Barta's bound for the XXZ model on a polyhedron of 16 triangles and 6 quadrilaterals

For 16 spins 1/2, H = Σ (−SᵢˣSⱼˣ − SᵢʸSⱼʸ + SᵢᶻSⱼᶻ) over 36 bonds: the path 1–2–…–16, 1–4, 1–6, 2–4, 2–6, 2–12, 3–13, 3–15, 4–7, 4–8, 5–7, 6–10, 6–12, 7–10, 8–15, 9–11, 9–15, 9–16, 11–13, 11–14, 11–16, 13–15. Bound the lowest energy E with total Sᶻ = 0, and the step from E to the lowest energy with Sᶻ = 1.

Bounds are rounded outwards (lower ones down, upper ones up) unless marked “about”. Errors and the step's range come from the printed bounds.

Every exchange element is −1/2, though the graph has odd loops, so E ≥ min Hψ/ψ for any ψ > 0 on the 12,870 configurations with 8 spins down. If a counts antiparallel bonds, ψ = 1 has Hψ/ψ = 9 − a. As a is at most 28 and averages 36×2×8×8/(16×15) = 96/5, −19 ≤ E ≤ −10.200.

Take ψ = tᵃ with t = 1.2. Exchanging an antiparallel bond's spins adds −½t^(the change in a) to the diagonal energy. The worst configuration at each a:
a | configurations | down spins of the worst | Hψ/ψ
28 | 2 | {2,4,6,7,9,11,13,15} | −5 − ½(4t⁻² + 16t⁻³ + 8t⁻⁴) ≥ −12.948
26 | 20 | {1,3,5,7,9,11,12,15} | −4 − ½(8t⁻¹ + 6t⁻² + 12t⁻³) ≥ −12.889
25 | 80 | {1,3,5,8,10,11,12,14} | −3.5 − ½(t³ + 2t + 4t⁻¹ + 7t⁻² + 8t⁻³ + 2t⁻⁴ + t⁻⁵) ≥ −12.660
24 | 286 | {1,3,5,6,8,9,11,13} | −3 − ½(4 + 12t⁻¹ + 8t⁻²) ≥ −12.778
23 | 800 | {1,3,5,8…12} | −2.5 − ½(2t³ + t² + 3t + 2 + 3t⁻¹ + 5t⁻² + 6t⁻³ + t⁻⁴) ≥ −12.712
22 | 1412 | {1,3,5,8,9,10,11,13} | −2 − ½(3t² + 6t + 2 + 4t⁻¹ + 5t⁻² + 2t⁻³) ≥ −12.742
21 | 1712 | {1,3,4,5,9,10,11,12} | −1.5 − ½(2t³ + 2t² + 5t + 3 + 5t⁻¹ + 2t⁻² + 2t⁻³) ≥ −12.525
20 | 1774 | {1,3,4,5,9,10,11,13} | −1 − ½(4t² + 12t + 4) ≥ −13.080
19 | 1872 | {2,4,5,8…12} | −0.5 − ½(t⁵ + t⁴ + 3t³ + 2t² + 3t + 3 + 5t⁻¹ + t⁻²) ≥ −12.544
18 | 1784 | {1,2,3,4,9,10,11,14} | −½(6t³ + 4t² + 6t + 2) ≥ −12.664
17 | 1264 | {1,2,4,8…12} | 0.5 − ½(t⁵ + t⁴ + 5t³ + 2t² + 6t + 2) ≥ −12.141
16 | 724 | {3,4,5,7,10,11,13,14} | 1 − ½(12t³ + 4t²) ≥ −12.248
15 | 512 | {1,2,6,8…12} | 1.5 − ½(4t⁵ + 6t³ + 2t² + t + 1 + t⁻¹) ≥ −11.618
14 | 396 | {1,2,6,9,10,11,12,14} | 2 − ½(6t⁵ + 6t³ + 2) ≥ −11.649
13 | 112 | {5…12} | 2.5 − ½(4t⁵ + t⁴ + 5t³ + 2t² + t) ≥ −9.874
12 | 56 | {5,6,7,10…14} | 3 − ½(12t⁵) ≥ −11.930
11 | 48 | {1,2,3,4,6,7,8,10} | 3.5 − ½(t⁶ + 2t⁵ + 3t⁴ + 3t³ + t² + t) ≥ −7.504
10 | 4 | {1,4…10} | 4 − ½(4t⁶ + 4t³ + 2t²) ≥ −6.868
8 | 12 | {1…7,10} | 5 − ½(4t⁶ + 4t⁵) ≥ −5.949
So E ≥ −13.080. Raising t worsens the row a = 20, and lowering it a = 28. Numerically, those values of a hold 11% and 0.64% of the true state's weight.

For comparison, H is half the sum of the stars of 3, 4, 5 and 6 bonds around every site, with the minima −(3 + 2)/4, −(4 + 2)/4, −(5 + 2)/4 and −(6 + 2)/4, so E ≥ ½(−4×1.25 − 4×1.5 − 4×1.75 − 4×2) = −13.

The eigenvector certifies −11.71897 ≤ E ≤ −11.71896. Barta's and Rayleigh's bounds, each optimized, with parameters counted after symmetry and errors relative to that upper end:
  tᵃ (1 parameter): −13.035 (11%) and −11.608 (0.95%)
  a factor per bond (5 parameters, 0.1 s): −12.645 (7.9%) and −11.638 (0.69%)
  + pairs at distance 2 (18 parameters, 0.2 s): −12.241 (4.5%) and −11.705 (0.12%)
  + all pairs (22 parameters, 0.2 s): −12.220 (4.3%) and −11.706 (0.11%)
Rayleigh's best t is about 1.259, and at its unrounded value Barta's bound is about −16.0.

With 7 spins down, such functions give [−11.88, −11.442]. So by them alone the step lies between −11.88 + 11.706 = −0.174 and −11.442 + 12.22 = 0.778, which doesn't even show its sign. That sector's eigenvector certifies [−11.45274, −11.45273], and the two eigenvectors narrow the difference to [0.26622, 0.26624].